Casimir bounds for Cr₆V₂ as an 8-site fragment of the honeycomb lattice

Sites 1, 4 are V⁴⁺ (s = 1/2); sites 2, 3, 5, 6, 7, 8 are Cr³⁺ (s = 3/2). H = Σ J Sᵢ·Sⱼ over 8 bonds (model values, cm⁻¹):
J = 30 on 1–2, 3–4, 4–6
J = 20 on 1–4
J = 8 on 3–5, 5–7, 6–8, 7–8
Bound E₀, the lowest of its 16,384 energies, by splitting H into solvable pieces.

Bounds are rounded outwards (lower ones down, upper ones up). Gaps, the slack and its shares come from the printed numbers.

If H is a sum of pieces, E₀ is at least the sum of their lowest eigenvalues. S(A) sums the spins on the sites A, so S(A)² = Σ s(s+1) + 2Σ Sᵢ·Sⱼ. Two such spins of sizes a and b, coupled to c (written a ⊗ b → c), have S(A)·S(B) = [c(c+1) − a(a+1) − b(b+1)]/2. Images are under (3 6)(5 8).

Minimizing each bond, E₀ ≥ −3×30×(1/2)×(3/2 + 1) − 20×(1/2)×(1/2 + 1) − 4×8×(3/2)×(3/2 + 1) = −247.5. That would need S₅·S(3,7) = −2×3.75 = −7.5, below its minimum −6.

A star is a site with some of its neighbours. A linear program shares the couplings among stars:
  20 S₁·S(2,4) ≥ −20×(1/2)×(2 + 1) = −30
  30 S₄·S(3,6) ≥ −30×(1/2)×(3 + 1) = −60
  8 S₅·S(3,7) ≥ −8×(3/2)×(3 + 1) = −48; likewise S₈·S(6,7)
  10 S₁·S₂ ≥ −10×(1/2)×(3/2 + 1) = −12.5
Pairs in several pieces get their full J: 20 + 10 = 30 on 1–2 (and pairs equivalent by symmetry). So E₀ ≥ −30 − 60 − 2×48 − 12.5 = −198.5.

Any state's mean energy bounds E₀ from above. A collinear state with 2, 4, 5, 8 down satisfies every bond and gives −3×22.5 − 4×18 − 5 = −144.5. In a coupled state Sᵢ acts as gᵢS(A) (projection theorem), with g = 1 at first. Joining A to B adds the energy K times the product S(A)·S(B), where K = Σ J gᵢgⱼ over the bonds between them:
  Align S(3,6) to 3: g = 1/2.
  Align S(5,8) to 3: g = 1/2.
  S(3,6) with S₄, 3 ⊗ 1/2 → 5/2: product (8.75 − 12 − 0.75)/2 = −2, K = 2×30×(1/2) = 30, energy −60; g scales by (12 − 2)/8.75 = 8/7 and −1/7.
  S₁ with S₂, 1/2 ⊗ 3/2 → 1: product (2 − 0.75 − 3.75)/2 = −1.25, K = 30, energy −37.5; g scales by (0.75 − 1.25)/2 = −1/4 and 5/4.
  S(1,2) with S(5,8), 1 ⊗ 3 → 4: product (20 − 2 − 12)/2 = 3, K = 0, energy 0; g scales by (2 + 3)/20 = 1/4 and 3/4.
  S(1,2,5,8) with S₇, 4 ⊗ 3/2 → 5/2: product (8.75 − 20 − 3.75)/2 = −7.5, K = 2×8×(3/8) = 6, energy −45; g scales by (20 − 7.5)/8.75 = 10/7 and −3/7.
  S(1,2,5,7,8) with S(3,4,6), 5/2 ⊗ 5/2 → 0: product (0 − 8.75 − 8.75)/2 = −8.75, K = 20×(−1/7)×(−5/56) + 2×8×(15/28)×(4/7) = 505/98, energy −2525/56.
So E₀ ≤ −60 − 37.5 − 45 − 2525/56 = −10505/56, with S = 0.

method | certified E₀ | relative gap to −192.25
8 bonds | ≥ −247.50 | 29%
+ 10 stars | ≥ −198.50 | 3.3%
+ mixtures of S(A)², S(B)², S(A)·S(B) (0.2 s) | ≥ −198.50 | 3.3%
SDP, ⟨O†O⟩ ≥ 0 for O linear in the spins (18 moments, <0.1 s) | ≥ −285.94 | 49%
SDP, O quadratic (209 moments, 0.1 s) | ≥ −192.79 | 0.28%
collinear | ≤ −144.50 | 25%
coupled | ≤ −187.58 | 2.4%
diagonalization (blocks ≤ 456, 0.1 s) | −192.26 to −192.25 | 0

Uncertified ⟨Sᵢ·Sⱼ⟩, averaged over images, in the ground state (coupled state in brackets): −1.24 (−1.25) on 1–2, −0.19 (−0.11) on 1–4, −0.97 (−1.00) on 3–4, −2.95 (−2.68) on 3–5, −2.85 (−2.81) on 5–7. The last split's slack, −192.25 + 198.5 = 6.25, divides among its pieces by how far their means in that state (from unrounded correlations) exceed their minima:
piece | mean | minimum | share with images
8 S₅·S(3,7) | −46.41 | −48 | 51%
30 S₄·S(3,6) | −58.5 | −60 | 24%
20 S₁·S(2,4) | −28.55 | −30 | 23%
10 S₁·S₂ | −12.39 | −12.5 | 2%

Diagonalization finds S = 0 for the ground state. It puts other total spins, led by 1, above −191.19, so at least 1.06 cm⁻¹ higher.